A sum of squares for two coupled anharmonic coordinates

(a) A particle in two dimensions has H = −∇² + V with V = x⁴/2 + 9y⁴ − x²y/2 (ħ²/2m = 1). E₀ is its lowest energy. Enclose E₀ between a sum of squares and a Gaussian.
(b) As in (a), with V = x⁴ + 9y⁴ − x²y/2.
(c) As in (a), with V = 4x⁴ + 9y⁴ − x²y/2.

Bounds are rounded outwards (lower ones down, upper ones up). Gaps and percentages come from the rounded numbers as printed.

(a) For any real vector field W, H = ΣAᵢ†Aᵢ + U with Aᵢ = ∂ᵢ + Wᵢ and U = V + div W − |W|². So E₀ ≥ min U.

W = (x, y) has div W = 2 and |W|² = x² + y², so
  U = x⁴/2 + 9y⁴ − x²y/2 − x² − y² + 2
    = (1/2)(x² − y/2 − 1)² + 9(y² − 1/9)² + (7/8)(y − 2/7)² + 83/63
and E₀ ≥ 83/63 > 1.317.

W = (x/2, 2y) has div W = 5/2 and |W|² = x²/4 + 4y², so
  U = x⁴/2 + 9y⁴ − x²y/2 − x²/4 − 4y² + 5/2
    = (1/2)(x² − y/2 − 1/4)² + 9(y² − 1/4)² + (3/8)(y − 1/6)² + 91/48
and E₀ ≥ 91/48 > 1.895.

W = (2x/3, 2y − 1/12) has div W = 8/3 and |W|² = 4x²/9 + 4y² − y/3 + 1/144, so
  U = x⁴/2 + 9y⁴ − x²y/2 − 4x²/9 − 4y² + y/3 + 383/144
    = (1/2)(x² − y/2 − 4/9)² + 9(y² − 1/4)² + (3/8)(y + 4/27)² + 3869/1944
and E₀ ≥ 3869/1944 > 1.990.

W = (2x/3, 2y − x²/6) has div W = 8/3 and |W|² = x⁴/36 − 2x²y/3 + 4x²/9 + 4y², so
  U = 17x⁴/36 + 9y⁴ + x²y/6 − 4x²/9 − 4y² + 8/3
    = (17/36)(x² + 3y/17 − 8/17)² + 9(y² − 1/4)² + (33/68)(y + 8/99)² + 9487/4752
and E₀ ≥ 9487/4752 > 1.996.

Upper bound. Let ψ² be Gaussian with variances (α, β) and mean (0, y₀), so that its kinetic energy is 1/(4α) + 1/(4β). Here ⟨V⟩ = 3α²/2 + 9y₀⁴ + 54y₀²β + 27β² − y₀α/2. With α = 1/2, β = 1/6 and y₀ = 0, E₀ ≤ (1/2 + 3/2) + (3/8 + 3/4) = 25/8 = 3.125.

So 1.996 ≤ E₀ ≤ 3.125, a gap of 37% of the zero-point energy (3.04). Numerically (uncertified) E₀ ≈ 3.0442. On the same scale the lower bounds 1.317, 1.895, 1.990 and 1.996 miss it by 57%, 38%, 35% and 34%, and the upper by 2.7%.

(b) W = (x, y) has div W = 2 and |W|² = x² + y², so
  U = x⁴ + 9y⁴ − x²y/2 − x² − y² + 2
    = (x² − y/4 − 1/2)² + 9(y² − 1/9)² + (15/16)(y − 2/15)² + 73/45
and E₀ ≥ 73/45 > 1.62.

W = (x, 2y) has div W = 3 and |W|² = x² + 4y², so
  U = x⁴ + 9y⁴ − x²y/2 − x² − 4y² + 3
    = (x² − y/4 − 1/2)² + 9(y² − 1/4)² + (7/16)(y − 2/7)² + 241/112
and E₀ ≥ 241/112 > 2.15.

Upper bound. Here ⟨V⟩ = 3α² + 9y₀⁴ + 54y₀²β + 27β² − y₀α/2. With α = 1/3, β = 1/6 and y₀ = 0, E₀ ≤ (3/4 + 3/2) + (1/3 + 3/4) = 10/3 < 3.34.

So 2.15 ≤ E₀ ≤ 3.34, a gap of 37% of the zero-point energy (3.26). Numerically (uncertified) E₀ ≈ 3.264. On the same scale the lower bounds 1.62 and 2.15 miss it by 50% and 34%, and the upper by 2.3%.

(c) W = (3x/2, 3y/2) has div W = 3 and |W|² = 9x²/4 + 9y²/4, so
  U = 4x⁴ + 9y⁴ − x²y/2 − 9x²/4 − 9y²/4 + 3
    = 4(x² − y/16 − 9/32)² + 9(y² − 13/72)² + (63/64)(y − 1/14)² + 9617/4032
and E₀ ≥ 9617/4032 > 2.38.

W = (3x/2, 2y) has div W = 7/2 and |W|² = 9x²/4 + 4y², so
  U = 4x⁴ + 9y⁴ − x²y/2 − 9x²/4 − 4y² + 7/2
    = 4(x² − y/16 − 9/32)² + 9(y² − 1/4)² + (31/64)(y − 9/62)² + 1295/496
and E₀ ≥ 1295/496 > 2.61.

Upper bound. Here ⟨V⟩ = 12α² + 9y₀⁴ + 54y₀²β + 27β² − y₀α/2. With α = 1/4, β = 1/6 and y₀ = 0, E₀ ≤ (1 + 3/2) + (3/4 + 3/4) = 4.

So 2.61 ≤ E₀ ≤ 4.00, a gap of 36% of the zero-point energy. Numerically (uncertified) E₀ ≈ 3.888. On the same scale the lower bounds 2.38 and 2.61 miss it by 39% and 33%, and the upper by 2.9%.